Jaynes–Cummings–Hubbard model on the strained honeycomb lattice at filling 2

Each site of the infinite strained honeycomb lattice (zigzag chains, joined by vertical bonds) holds any number of photons a, and one two-level atom with lowering operator σ, so that n = a†a + σ†σ counts excitations. A site has 2 zigzag bonds and 1 vertical bond.
H = −Σ_zigzag K_ij − 2 Σ_vertical K_ij + Σ u_i, with K_ij = a_i†a_j + h.c. and u = −30(a†σ + σ†a).
Bound e, the lowest energy per site at mean density ⟨n⟩ = 2.

Bounds and percentage ranges are rounded outwards (lower ends down, upper ends up), and the tail's coefficients down. Gaps and other percentages come from the printed numbers.

Anderson's bound writes H as a sum of overlapping cluster Hamiltonians h, each at least its lowest level. A chemical potential handles the density: replacing u by v = u + 14.3n shifts e by 28.6. Each h conserves N = Σ n, so small N can be diagonalized (levels at or near the minimum are rounded down, to certified floors). For the tail of large N, h is bounded by a sum of one-site floors, since ±K_ij ≤ n_i + n_j, and a tangent to the lower polariton, −30√n, gives u ≥ −31 − (225/31)n.
A zigzag bond has h = −K₁₂ + ¼(v₁ + v₂). For N = 0…8 the lowest levels are 0, −4.442, −8.166, −9.038, −9.3721, −9.35, −9.077, −8.614, −8.001. For whole n the floor is 0.76048n − 7.75 ≥ 0.7n − 7.75 on each end, so h ≥ 0.7N − 15.5, which is at least −9.2 from N = 9 on.
A vertical bond has 2 times the h of a zigzag bond.
So e ≥ −28.6 − 9.3721 + 1/2 × (−18.7442) ≥ −47.345.

For the star of bonds around a site, let h be 0.57u + 8.31n at the centre, plus the mean of 0.2u + 3.17n − K over its 2 zigzag neighbours, plus 0.23u + 3.52n − K for its vertical neighbour. For N = 0…11 the lowest levels are 0, −8.875, −12.434, −14.064, −15.526, −16.35, −16.775, −16.97, −17.0036, −16.911, −16.716, −16.437, and none is below −16.087 from there to N = 39. For whole n the floor is 2.1729n − 17.67 ≥ 0.35n − 17.67 on the centre, 0.35919n − 3.1 ≥ 0.35n − 3.1 on each of 2 tips and 0.85064n − 7.13 ≥ 0.35n − 7.13 on one tip, so h ≥ 0.35N − 31, which is at least −17 from N = 40 on. The stars add up to H with u replaced by u + 15n, so e ≥ −30 − 17.0036 ≥ −47.004.

Trial states bound e from above. The best Gutzwiller product of one-site states that was found has probabilities P(0), P(1), … ≈ 0.007, 0.303, 0.436, 0.201, 0.046, 0.006, 0.001, <0.001, … with |⟨a⟩| = 1.16 and |⟨σ⟩| = 0.42. From its unrounded amplitudes, on-site energy −41.263 and hopping −5.425 give e ≤ −46.688. Products of clusters of 2 sites, holding all the vertical bonds, give −46.749.

In the table, a cluster's bonds first have equal weights within a class, each with its share of its ends. Then each u, n and bond gets its own weight. The chemical potential is optimized for every entry. Sectors up to the listed N (lower for a row's smaller clusters) are certified one by one, on symmetric states, which hold the lowest level by Perron–Frobenius. Gaps from the reweighted bounds to −46.749 are relative to T = 5.45, the size of the hopping energy in the cluster product.
clusters | sites | N ≤ | states in the largest sector | e ≥ (equal) | e ≥ (reweighted) | gap | seconds
bonds | 2, 2 | 18 | 37 | −47.345 | −47.345 | 11% | 0.1
pairs of adjacent bonds of one class + vertical bonds | 3, 2 | 17 | 596 | −47.230 | −47.222 | 8.7% | 0.8
stars | 4 | 39 | 80718 | −47.009 | −47.004 | 4.7% | 80

Once averaged over the lattice's symmetries, a state has the same ⟨n⟩, ⟨u⟩ and ⟨K⟩ throughout each class, and reweighting exploits that. The optimum of the equally weighted stars has these uncertified averages:
part | averages | its best share of the class's u or K
α: 1 site of degree 3 | ⟨n⟩ = 2.00, ⟨u⟩ = −41.36 | 0.57
β: 2 sites of degree 1 | ⟨n⟩ = 2.00, ⟨u⟩ = −41.51 | 0.20
γ: 1 site of degree 1 | ⟨n⟩ = 2.00, ⟨u⟩ = −41.43 | 0.23
2 zigzag bonds α–β | ⟨K⟩ = 2.77 | 1.00
1 vertical bond α–γ | ⟨K⟩ = 2.82 | 1.00
After reweighting, ⟨u⟩ = −41.41 on sites, ⟨K⟩ = 2.78 on zigzag bonds and ⟨K⟩ = 2.82 on vertical bonds. Leaving the weights of n or of u unoptimized gives −47.008 or −47.009. With all weights free, also making equivalent sites agree on every P(n) up to n = 5 gives −47.000. At the reweighted optimum (−47.004) the 4-site cluster has N = 8, and P(n) ≈ 0.006, 0.274, 0.474, 0.210, 0.034, 0.002, <0.001, … on a site of degree 3, against 0.007, 0.294, 0.447, 0.203, 0.043, 0.005, 0.001, <0.001, … in the cluster product. Thus −47.000 ≤ e ≤ −46.749, and the Gutzwiller bound is too high by 1.1% to 5.8% of T.

With the hopping scaled by s, using reweighted pairs of adjacent bonds of one class + vertical bonds:
s | e ≥ | Gutzwiller e ≤
1/4 | −43.174 | −42.892
1/2 | −44.447 | −44.066
3/4 | −45.814 | −45.351
5/4 | −48.658 | −48.060
3/2 | −50.117 | −49.463
2 | −53.087 | −52.343
As e is concave in s, the true hopping energy at s = 1 is at least (−53.087 + 46.749)/1 = −6.338 and at most (−46.749 + 43.174)/0.75 < −4.766.